Pairing the squares of a quadratic Hamiltonian

A particle in the plane has coordinates x, y and momenta p, q, with [x, p] = [y, q] = i. Find the lowest energy E₀ of H = (p − 4y)² + (3x + q)² + (2x − y)² + (3y − p)².

E₀ is rounded down, and the product state's energy is rounded up. Percentages come from the rounded numbers as printed.

Number the squared operators in order, with [Lⱼ, Lₖ] = icⱼₖ. Then Lⱼ² + Lₖ² ≥ |cⱼₖ|, the difference being (Lⱼ ± iLₖ)†(Lⱼ ± iLₖ). The pairings give
  c₁₂ = −3 − 4 = −7 and c₃₄ = −2: H ≥ 9
  c₁₃ = −2 and c₄₂ = 3 + 3 = 6: H ≥ 8
  c₁₄ = 0 and c₂₃ = 1: H ≥ 1

Rotating L₂, L₃ and L₄ keeps H, and turns the first pairing's bound into n·(e ± b) for any unit vector n, where e and b are the two columns above. A rotation of all four makes two pairs that commute with each other, so the best n is sharp. Here e + b = (−9, 4, 1) and e − b = (−5, −8, −1), with squared lengths 98 and 90. So E₀ = 7√2 > 9.899.

With symmetrized products, H = 13x² − 4xy + 6xq + 26y² − 14yp + 2p² + q². The best centred product state has √(13·2) + √(26·1) = 2√26 < 10.199, which is 3.0% too high, while the best plain pairing, 9, is 9.1% too low.